Error bounds on the quadrupole moment Θ_xx of [CH₂CHCHCHCHCHCHCH₂]⁺

C₈H₁₀⁺ is the planar all-trans zigzag CH₂–CH–CH–CH–CH–CH–CH–CH₂, numbered 1 to 8 in that order. Its chain bonds lie in the yz plane at ±30° to +y, with the even atoms towards +z, and all its angles are 120°. Its bonds, and their symmetric copies, are C1–C2 = 1.37, C2–C3 = 1.42, C3–C4 = 1.40, C4–C5 = 1.41 and C–H = 1.09 Å. Ĥ is the Coulomb Hamiltonian of 7 π electrons (50 more are frozen) in 8 orbitals: π₁² π₂² π₃² π₄¹ of Hartree–Fock (ROHF) in cc-pVDZ, and the 4 virtual π combinations closest to the STO-3G space. Its rounded integrals define a finite-basis problem, not the continuum one. Energies are in mEh, with totals counted from E(ROHF) = −308.479 Eh. The spin-averaged Fock levels are π₁ −642 (23% each on C4 and C5), π₂ −586 (24% each on C2 and C7), π₃ −511 (18% each on C2 and C7), π₄ −319 (22% each on C3 and C6), π₅ −31 (21% each on C3 and C6), π₆ 96 (20% each on C1 and C8), π₇ 191 (22% each on C2 and C7) and π₈ 243 (19% each on C4 and C5). Percentages are uncertified weights of orbitals on atoms and, below, of vectors in excitations i → a of the ROHF determinant (only the largest are listed).

ψ is the lowest of 1176 ²Bg states (in C₂h), and A is the quadrupole moment Θ_xx, ½Σq(3x² − r²) over all charges q, about the centre of nuclear charge (in ea₀²). Operators are projected on these states. Atomic orbitals are the valence STO-3G functions, projected on the active orbitals and Löwdin-orthogonalized. Enclose ⟨A⟩ in ψ from the means E, a and standard deviations σ, Δ of Ĥ, A in trial states φ: configuration interaction truncated by excitation rank. A sharp floor under the second level may be used. Bounds are rounded outwards. Widths are taken from the printed bounds; other table entries, intermediate steps and diagnostics use unrounded values.

As an exception, ratios quoted in the text come from the printed numbers. Bounds on sin θ are rounded up, and the worst-case cos θ down.

The one-electron matrix of A has the rounded eigenvalues −0.8, 0.2, 4.7, 5.1, 15.8, 15.9, 30.8, 31, and the nuclei and frozen electrons add −110.8. Filling the unrounded ones from either end with 4 up spins and 3 down spins gives A₋ = −98 ≤ A ≤ A₊ = 61. Shell by shell, ROHF gives −110.755 (nuclei and frozen electrons) + 2×5.047 (π₁) + 2×16.144 (π₂) + 2×14.840 (π₃) + 9.939 (π₄) ≈ −28.75. The determinant's Δ² = 2×8.73² (π₃ → π₅) + 8.85² (π₂ → π₄) + 8.11² (π₄ → π₆) + 2×4.14² (π₂ → π₆) + 2×2.48² (π₃ → π₇) + 2×1.52² (π₁ → π₅) + … ≈ 18.8², and its σ² = 241² is 7.4% π₂ π₃ → π₆ π₇, 5.0% π₁ π₃ → π₆ π₈ and 4.4% π₃ π₄ → π₅ π₆. The second ²Bg level (61% π₂ → π₄), rounded down, is β = 61. A verified Cholesky factorization of Ĥ − β plus a rank-one term proves that only ψ lies below it (this step needs the whole matrix, and is not timed below).

Write ψ = φ cos θ + χ sin θ, with χ ⊥ φ. Any admixture of levels above β adds to the spread of φ's energy, so (Temple, Eckart) tan θ ≤ σ/(β − E), which for CISD is 85.56/(61 + 74.1): at worst, sin θ = 0.535 and cos θ = 0.8448. If B ⪰ 0 has mean b in φ, Cauchy–Schwarz gives ⟨B⟩ ≥ ⟨ψ|B|φ⟩²/b ≥ (b cos θ − Δ sin θ)²/b for a positive bracket (Weinhold). Here a = −26.9 and Δ = 15.85. For B = A + 98 the bracket is 71.1×0.8448 − 15.85×0.535 = 51.6, so ⟨A⟩ ≥ −98 + 51.6²/71.1 ≈ −61. For B = 61 − A the bracket is 87.9×0.8448 − 15.85×0.535 = 65.8, so ⟨A⟩ ≤ 61 − 65.8²/87.9 ≈ 12.

The same steps for each trial state, with the milliseconds taken to find it, give:
φ | dimension | ms | E | σ | a | Δ | sin θ ≤ | lower | upper
ROHF | 1 | <0.1 | 0.0 | 241 | −28.8 | 18.8 | 0.970 | A₋ | A₊
CIS | 16 | 0.3 | −13.9 | 224 | −28.2 | 17.9 | 0.949 | A₋ | 60
CISD | 140 | 2 | −74.1 | 85.6 | −26.9 | 15.9 | 0.535 | −61 | 12
CISDT | 492 | 19 | −76.9 | 66.4 | −26.7 | 15.6 | 0.435 | −52 | 2
CISDTQ | 919 | 130 | −79.7 | 15.1 | −26.6 | 15.4 | 0.107 | −30.6 | −22.3
CISDTQ5 | 1132 | 240 | −79.8 | 8.37 | −26.5 | 15.4 | 0.0594 | −28.7 | −24.4
CISDTQ56 | 1174 | 260 | −79.8 | 0.325 | −26.54 | 15.4 | 0.00231 | −26.62 | −26.47

The ROHF value, −28.754, is first excluded by CISDTQ5, and CISDTQ56 proves that correlation in this space raises ⟨A⟩ by 2.13 to 2.29 ea₀². ⟨A⟩ is negative, as CISDTQ is the first to prove. The width at CISDTQ56 is 6.8% of 2.21, the distance from ROHF's −28.75 to the uncertified true −26.54.

Diagonalization (uncertified) gives E₀ = −79.78 and ⟨A⟩ = −26.545, and locates the slack. For some of the trial states, the table compares the bound on sin θ that an exact E₀ would allow with the true value, and then shows what the error χ is made of and how much it changes ⟨A⟩:
φ | E − E₀ | Eckart's √((E − E₀)/(β − E₀)) | true sin θ | χ | cosine of χ and (A − a)φ | linear term, sin 2θ ⟨χ, Aφ⟩ | ⟨A⟩ − a
CISD | 5.7 | 0.21 | 0.075 | 48% triples | 0.12 | 0.28 | 0.32
CISDT | 2.9 | 0.15 | 0.047 | 88% quadruples | 0.086 | 0.12 | 0.15
CISDTQ | 0.11 | 0.028 | 0.0073 | 73% 5-fold excitations | 0.045 | 0.010 | 0.011
CISDTQ5 | 0.028 | 0.015 | 0.0034 | 97% 6-fold excitations | 0.020 | 0.0021 | 0.0023
CISDTQ56 | 3.7×10⁻⁵ | 0.00052 | 0.00012 | 98% 7-fold excitations | 0.0089 | 3.1×10⁻⁵ | 3.2×10⁻⁵

At CISDT, the bound on sin θ is 9.3 times the truth: it allows for an error only 141 above E₀, while the root-mean-square excitation is 1430. For CISDT, (A − a)φ is 88% singles and χ mainly quadruples, and taking the two as parallel overstates the linear term 12-fold.

With CISDTQ56's sin θ ≤ 0.00231, other observables are bounded too:
observable | range | ROHF | a | Δ | lower | upper
spin population of C6, n↑ − n↓ on that atom for the largest S_z, averaged over its C₂h images | [−1, 1] | 0.2179 | 0.2419 | 0.352 | 0.2402 | 0.2435
π population of C4, the number of electrons in its atomic orbital, averaged over its C₂h images | [0, 2] | 0.9409 | 0.9064 | 0.337 | 0.9048 | 0.9080

Varying C2–C3, with new orbitals, CISDTQ56 gives:
C2–C3 | β − E | σ | sin θ ≤ | range | a | Δ | lower | upper
1.20 Å | 171 | 0.178 | 0.00105 | [−86, 56] | −26.033 | 14.6 | −26.064 | −26.001
1.42 Å | 141 | 0.325 | 0.00231 | [−98, 61] | −26.54 | 15.4 | −26.62 | −26.47
1.60 Å | 132 | 0.335 | 0.00254 | [−108, 65] | −26.25 | 15.5 | −26.33 | −26.17
1.70 Å | 133 | 0.314 | 0.00236 | [−115, 68] | −26.23 | 15.3 | −26.30 | −26.15

So ⟨A⟩ is lower at 1.42 Å than at any other value shown.